How much frustration a ferromagnet on a modulated triangular lattice survives, J = (J₁, −0.5, −1)

Spins 1/2 sit on an infinite triangular lattice with a periodic pattern of couplings. Its 2D cell has four sites (A1 to A3, B), and A2(1,−1) is A2 shifted by (1,−1) cells. Each cell's twelve bonds form three symmetry classes:
class 1, J₁ > 0: A1–A2, A1–A3, A2–A3 (making triangles)
class 2, J₂ = −0.5: A1–A2(1,−1), A1–A3(1,0), A2–A3(0,1) (making triangles)
class 3, J₃ = −1: A1–B, A1–B(0,−1), A2–B, A2–B(−1,0), A3–B(−1,0), A3–B(0,−1) (making a connected net)
H = Σ J Sᵢ·Sⱼ counts each bond once, with ħ = 1. Bound J₁*, the largest J₁ at which the fully polarized state is a ground state.

Bounds are rounded outwards (lower ones down, upper ones up), and a tiny safety margin can shift even round values. Gaps come from the printed bounds.

Let p₁, p₂, p₃ average the singlet projector Π = 1/4 − S·S by class. A cell's energy exceeds the polarized state's by −3J₁p₁ + 1.5 p₂ + 6p₃. Three spins obey aΠ₁₂ + bΠ₂₃ ≥ Π₁₃/(1/a + 1/b) for a, b > 0, like conductances in series. The path A1–B–A2 spans a class-1 bond. Sharing each ferromagnetic coupling among that path's symmetry copies gives 1 to each of its two class-3 bonds. So J₁* ≥ 1/(2 × 1) = 1/2.

To test magnons of long wavelength, tilt the spins by small angles proportional to u = 0, 7, 0, 4 on A1, A2, A3, B, growing by 0 and 5 per cell along the axes. A bond's Π is then proportional to (Δu)², and by class Σ(Δu)² is 2 × 7² = 98, 2 × 2² = 8 and 2 × 1² + 2 × 3² + 2 × 4² = 52. So J₁* ≤ (0.5 × 8 + 52)/98 = 4/7 < 0.572.

A search for compact bound states of two, three or four magnons found none that beats one magnon.

Spread the coefficients of −3J₁p₁ + 1.5 p₂ + 6p₃ over a cluster to make an operator W, perhaps with added terms whose weights cancel over equivalent places. If W ≥ 0, then summing its symmetry copies shows that no state lies below the polarized one, so J₁* ≥ J₁. Here are two of 24 clusters tried with tuned weights, each the best trade-off of bound and simplicity in its size range:
I, a triangle with two of its nine neighbours: A1, A2, B, A1(−1,1), A2(1,−1)
II, B with its six neighbours: B, A1, A2, A1(0,1), A2(1,0), A3(1,0), A3(0,1)
The table has the best J₁ at which a search by Newton's method certified each, to 0.001, with the number of free weights in brackets.
cluster | sites | equal weights | tuned weights | added pair terms | added four-site terms | gap relative to 0.572 | seconds
I | 5 | 0.499 | none free | none free | none free | 13% | <0.1
II | 7 | 0.571 | none free | none free | none free | 0.17% | <0.1

At J₁ = 0.57, number the sites of II from 1 to 7 and share out these weights evenly:
Π, class 1, total −1.71: −1.71 over 2–3, 4–7, 5–6
Π, class 2, total 1.5: 1.5 over 2–6, 3–7, 4–5
Π, class 3, total 6: 6 over 1–2, 1–3, 1–4, 1–5, 1–6, 1–7
Interval Cholesky factorization proves W ≥ 0.0013 outside the polarized multiplet, where it vanishes, so J₁* ≥ 0.57. The table's 0.571 comes from a separate certificate at that J₁, with equal weights.

The best lower bound is the table's entry for II with equal weights, whose certificate isn't printed. So 0.571 ≤ J₁* ≤ 0.572. The two sides are only 0.001 apart.